Inner projections for two charged anyons with statistics parameter 1/2 in a trap, with screened Coulomb repulsion

Two anyons in a plane gain the phase exp(iπα), α = 1/2, on exchange, and their wavefunction vanishes at contact. They have H = ½(p₁² + p₂² + r₁² + r₂²) + V in oscillator units, with V = 20/(0.25r + r³) at distance r. E is the second level with relative angular momentum −2 + α and an unexcited centre of mass.

Bounds are rounded outwards (lower ones down, upper ones up). Gaps come from the printed numbers.

Write the state as f(r) times the free r^(3/2) exp(−r²/4). On f, H = 7/2 + K + V, and means ⟨…⟩ have the weight r⁴ exp(−r²/2). Here Krᵏ = k rᵏ − k(k + 3) rᵏ⁻², so Kr = −4/r + r, Kr² = −10 + 2r² and Kr³ = −18r + 3r³. Its levels are 0, 2, 4, 6, … ⟨Krᵏ⟩ = 0 and ⟨r⟩ = μ = (8/3)√(2/π) ≈ 2.127692 give ⟨r⁻¹⟩ = (1/4)μ, ⟨r²⟩ = 5, ⟨r³⟩ = 6μ, ⟨r⁴⟩ = 35, ⟨r⁵⟩ = 48μ, ⟨r⁶⟩ = 315, ⟨r⁷⟩ = 480μ, ⟨r⁸⟩ = 3465 and ⟨r⁹⟩ = 5760μ.

Schwarz's inequality gives V ≥ |g⟩⟨g|/⟨g²/V⟩ for any g. Choosing g = (K − ε)f makes this weaker repulsion solvable: it lifts as many of K's levels above ε as the quadratic form G = ⟨fg⟩ + ⟨g²/V⟩ has negative directions. Try f = 1 − (1/5)r², with Kf = 2 − (2/5)r² and 1/V = (0.25r + r³)/20:
⟨f²⟩ = ⟨1 − (2/5)r² + (1/25)r⁴⟩ = 1 − 2 + 7/5 = 2/5
⟨(0.25r + r³)f²⟩ = ⟨(1/4)r + (9/10)r³ − (39/100)r⁵ + (1/25)r⁷⟩ = (1/4)μ + (27/5)μ − (468/25)μ + (96/5)μ = (613/100)μ.
So G ≈ 0.65214(ε − 2)² − 0.40000(ε − 2), negative from 2.000 to 2.613. Hence E − 7/2 ≥ 2.613.

At ε = 3.8, one of two levels must be lifted:
f = 1 − 1.882r + 1.495r² − 0.3244r³
g = 7.528/r − 18.75 + 11.1088r − 2.691r² + 0.25952r³
⟨fg⟩ ≈ −0.743899
⟨g²/V⟩ ≈ 0.743427.
G ≈ −0.000472 < 0, so E − 7/2 ≥ 3.8. Bazley's projection on 2, 3, 4, 8 and 16 of K's eigenfunctions gives 3.547, 3.8206, 3.8208, 3.8247 and 3.82653.

Building f from the first n of 1, r, r², …, with Rayleigh–Ritz in the same, encloses E − 7/2. Gaps are relative to V's shift of this level, about 1.83.
n | lower | upper | gap | time
3 | 3.57 | 4.62 | 57% | 10 ms
4 | 3.800 | 3.841 | 2.2% | 10 ms
6 | 3.82647 | 3.82679 | 0.017% | 20 ms
8 | 3.826652 | 3.826678 | 0.0014% | 30 ms
12 | 3.82667329 | 3.82667364 | 1.9×10⁻⁵% | 70 ms
16 | 3.826673524 | 3.826673537 | 7.1×10⁻⁷% | 0.11 s
So 7.326673524 ≤ E ≤ 7.326673537.